Bose–Hubbard model on the star lattice at filling 1

Each site of the infinite star lattice (the 3.12.12 tiling, whose triangles are joined by link bonds) holds any number of bosons, n = b†b. A site has 2 triangle bonds and 1 link bond.
H = −Σ_triangle K_ij − ¼ Σ_link K_ij + Σ u_i, with K_ij = b_i†b_j + h.c. and u = 3n(n − 1).
Bound e, the lowest energy per site at mean density ⟨n⟩ = 1.

Bounds and percentage ranges are rounded outwards (lower ends down, upper ends up). Gaps and other percentages come from the printed numbers.

Anderson's bound writes H as a sum of overlapping cluster Hamiltonians h, each at least its lowest level. Single bonds need no chemical potential here. Each h conserves N = Σ n, so small N can be diagonalized (levels at or near the minimum are rounded down, to certified floors). For the tail of large N, h is bounded by a sum of one-site floors, since ±K_ij ≤ n_i + n_j.
A triangle bond has h = −K₁₂ + (4/9)(u₁ + u₂). On |1, 1⟩, |2, 0⟩ (symmetrized) it is [0, −2; −2, 8/3]. For N = 0…2 the lowest levels are 0, −1, −1.0704. For whole n the floor is (4/3)n² − (7/3)n ≥ 2n − 10/3 on each end, so h ≥ 2N − 20/3, which is at least −0.6667 from N = 3 on.
A link bond has 1/4 times the h of a triangle bond.
So e ≥ −1.0704 + 1/2 × (−0.2676) ≥ −1.205.

Trial states bound e from above. The best Gutzwiller product of one-site states that was found has probabilities P(0), P(1), … ≈ 0.160, 0.687, 0.147, 0.006, <0.001, … with |⟨b⟩| = 0.83. From its unrounded amplitudes, on-site energy 0.9952 and hopping −1.565 give e ≤ −0.569. Products of clusters of 2 sites, holding 1/3 of the triangle bonds and 1/3 of the link bonds, give −0.609. Those of 3 sites, holding all the triangle bonds, give −0.792.

In the table, a cluster's bonds first have equal weights within a class, each with its share of its ends. Then each u, n and bond gets its own weight. The chemical potential is optimized for every entry. Sectors up to the listed N (lower for a row's smaller clusters) are certified one by one, on symmetric states, which hold the lowest level by Perron–Frobenius. A star is all the bonds at one site. A double star is a bond and every bond that touches it. A star's rim is the bonds among its tips. 'With all neighbours' adds every adjacent site, and all bonds among them. A ball of radius 2 has the sites within two steps of one, and their bonds. An asterisk means that the tail's floor is reached, so a higher N could do better. Gaps from the reweighted bounds to −0.792 are relative to T = 1.53, the size of the hopping energy in the cluster product.
clusters | sites | N ≤ | states in the largest sector | e ≥ (equal) | e ≥ (reweighted) | gap | seconds
bonds | 2, 2 | 24 | 13 | −1.205 | −1.205 | 27% | 0.2
triangles + link bonds | 3, 2 | 6 | 7 | −1.002 | −1.001 | 14% | 0.09
stars | 4 | 16 | 525 | −0.916 | −0.886* | 6.1% | 2
stars with their rims | 4 | 16 | 525 | −0.904 | −0.880* | 5.8% | 1
double stars | 5, 6 | 17 | 4158 | −0.885 | −0.857 | 4.2% | 4
triangles with all neighbours | 6 | 23 | 16744 | −0.868 | −0.854 | 4.1% | 15
bonds with all neighbours | 5, 6 | 17 | 4158 | −0.883 | −0.856 | 4.2% | 6
balls of radius 2 | 8 | 17 | 103323 | −0.868 | −0.848* | 3.7% | 160

For the balls of radius 2, leaving the weights of n, of u or of the bonds unoptimized gives −0.853, −0.862 or −0.860. With all weights free, also making equivalent sites agree on every P(n) up to n = 4 is inconclusive, as that search ended with a weaker bound. Thus −0.848 ≤ e ≤ −0.792, and the Gutzwiller bound is too high by 14% to 19% of T.

With the hopping scaled by s, using reweighted bonds with all neighbours:
s | e ≥ | Gutzwiller e ≤ | its largest |⟨b⟩|
1/4 | −0.049 | 0.000 | 0
1/2 | −0.209 | −0.006 | 0.37
3/4 | −0.486 | −0.217 | 0.73
5/4 | −1.286 | −0.986 | 0.88
3/2 | −1.752 | −1.438 | 0.91
2 | −2.744 | −2.403 | 0.94
As e is concave in s, the true hopping energy at s = 1 is at least (−1.752 + 0.792)/0.5 = −1.92 and at most (−0.792 + 0.486)/0.25 = −1.224.